Band minimum with Rashba spin–orbit coupling, in an oblique lattice with plane group p2

A spin-½ particle in the infinite plane has H = p² + 1.5 p₁σy − 1.5 p₂σx + V, where p₁ and p₂ are the components of −i∇ along ∇x and across it (on the side of ∇y), and

V = 0.6 C₁ − 0.5 C₂ + 0.5 C₃
C₁ = cos x
C₂ = cos(x − y)
C₃ = cos(x + y)

The coordinates are the phases bᵢ·r of the cell's reciprocal basis, so ∇² = ∂x² + 0.5∂x∂y + 1.25∂y², with energies in units of ħ²b₁²/2m. Reciprocal vectors G = (h, j) have integer entries, and |G|² = h² + 0.5hj + 1.25j². Bound its least energy E₁ over all Bloch vectors. Γ is the point k = 0.

Bounds are rounded outwards (lower ones down, upper ones up), and squared distances are rounded up. Percentages come from the printed numbers.

Term by term V ≥ −(0.6×1 + 0.5×1 + 0.5×1) = −1.6, and subdividing the cell proves V ≥ v = −1.17. First bound E₀, the least energy of p² + V, whose eigenfunction is positive and so fully symmetric.

function | t = p² | mean square
f₁ = 1 | 0 | 1
f₂ = cos x | 1 | 1/2
f₃ = cos y | 1.25 | 1/2
f₄ = cos(x − y) | 1.75 | 1/2
f₅ = cos(x + y) | 2.75 | 1/2
f₆ = cos 2x | 4 | 1/2
f₇ = cos(2x − y) | 4.25 | 1/2
f₈ = cos(2x + y) | 6.25 | 1/2

C₁f₁ = f₂
C₂f₁ = f₄
C₃f₁ = f₅
Vf₁ = 0.6 f₂ − 0.5 f₄ + 0.5 f₅
C₁f₂ = (1/2) f₁ + (1/2) f₆
C₂f₂ = (1/2) f₃ + (1/2) f₇
C₃f₂ = (1/2) f₃ + (1/2) f₈
Vf₂ = 0.3 f₁ + 0.3 f₆ − 0.25 f₇ + 0.25 f₈

Orthogonal to f₁ and f₂, p² + V ≥ t + v ≥ 1.25 − 1.17 = 0.08. So E = −0.342 is a lower bound if the Schur complement of p² + V − E on f₁ and f₂ is nonnegative. Each other function lowers that by at most the product of its couplings over t + v − E, which leaves [[a, b], [b, c]], with
a = 0.342 − 0.125/0.922 − 0.125/1.922 ≥ 0.1413
c = 0.671 − 0.045/3.172 − 0.03125/3.422 − 0.03125/5.422 ≥ 0.6419
b = 0.3
As a > 0 and ac ≥ b², E₀ ≥ −0.342. From above, f₁ + u f₂ has energy (0.6 u + 0.5 u²)/(1 + 0.5 u²), and u = −0.52 gives E₀ ≤ −0.155. More functions give −0.2558 ≤ E₀ ≤ −0.2557.

Without V the least energy is min [p² − 1.5 |p|] = −0.5625, so E₁ ≥ −1.733. Multiplying the minimizing spinor plane wave by that eigenfunction gives E₁ ≤ E₀ − 0.5625 ≤ −0.818. Completing squares, H = (p₁ + 0.75σy)² + (p₂ − 0.75σx)² − 1.125 + V. A gauge field, even a matrix one, can't bring the kinetic energy below that of the spinor's modulus, so this diamagnetic inequality gives E₁ ≥ E₀ − 1.125 ≥ −1.381. Or give a share s of p² to the spin terms and the rest to V, and add the two parts' least energies. These rows include the best of s = 0.1, 0.2, …, 0.9:

s | spin part ≥ | lattice part ≥ | E₁ ≥
0.6 | −0.938 | −0.454 | −1.392
0.8 | −0.704 | −0.602 | −1.306

V's symmetries, with the spin turned to match, and time reversal leave 1/2 of the zone, a polygon with corners (5/38, −10/19), (−5/38, 10/19), (23/38, −8/19), (15/38, 8/19) and (15/38, −11/19). Keep 82 spinor waves, and use H ≥ p² − 1.5 |p| − 1.17 on the rest, with |p| ≥ |G| − max |k|, in a Schur complement at energy 0.5, to get a lower matrix. Cut the domain into cells, and let μ be the lower matrix's least eigenvalue at k, which is at most the lowest band there. For any point c, μ − |k − c|² is concave in k, so its least value at the corners bounds the whole cell. With rounded entries, eight triangles give E₁ ≥ −1.088:

corners | μ there | c | squared distance to c | least difference
(0, 0), (−5/38, 10/19), (15/76, 4/19) | −0.941, −0.989, −0.998 | (−0.03, 0.3) | 0.109, 0.063, 0.052 | −1.052
(5/38, −10/19), (0, 0), (5/19, −1/19) | −0.989, −0.941, −0.950 | (0.15, −0.3) | 0.067, 0.113, 0.104 | −1.056
(5/38, −10/19), (23/38, −8/19), (5/19, −1/19) | −0.989, −0.999, −0.950 | (0.33, −0.37) | 0.086, 0.073, 0.120 | −1.075
(5/38, −10/19), (23/38, −8/19), (15/38, −11/19) | −0.989, −0.999, −0.999 | (0.38, −0.47) | 0.073, 0.060, 0.015 | −1.062
(15/76, 4/19), (−5/38, 10/19), (15/38, 8/19) | −0.998, −0.989, −0.999 | (0.14, 0.44) | 0.063, 0.072, 0.063 | −1.062
(5/19, −1/19), (0, 0), (15/38, 8/19) | −0.950, −0.941, −0.999 | (0.22, 0.24) | 0.103, 0.147, 0.088 | −1.088
(5/19, −1/19), (1/2, 0), (15/38, 8/19) | −0.950, −0.926, −0.999 | (0.34, 0.22) | 0.110, 0.069, 0.060 | −1.060
(5/19, −1/19), (23/38, −8/19), (1/2, 0) | −0.950, −0.999, −0.926 | (0.47, −0.28) | 0.084, 0.034, 0.104 | −1.034

Ritz's value at about (0.098, −0.328), found by the bisection below, gives E₁ ≤ −1.00801. The slack is the distance to the best upper bound, as a share of E₀ − E₁ ≈ 0.752. Now bisect the worst cell repeatedly, each half keeping its parent's bound if that is better. Here the corner values and distances aren't rounded.

method | E₁ ≥ | slack | time
diamagnetic | −1.381 | 50% | –
sharing, s = 0.8 | −1.306 | 40% | –
three triangles | −1.338 | 44% | 25 ms
eight triangles | −1.087 | 11% | 89 ms
30 triangles | −1.020 | 1.6% | 0.4 s
120 triangles | −1.00847 | 0.061% | 1.6 s
500 triangles | −1.00812 | 0.015% | 6.3 s

So −1.00812 ≤ E₁ ≤ −1.00801. At Γ the band is at least −0.941, so the minimum isn't there. The spin terms gain between 1.33 and 1.34 times what they do without V. At other couplings:

spin–orbit terms times | E₀ − E₁ | without V | a near-best k
0.5 | [0.207, 0.208] | 0.141 | (0.37, 0.27)
1 | [0.752, 0.753] | 0.563 | (0.10, −0.33)
1.5 | [1.553, 1.554] | 1.266 | (0.23, −0.06)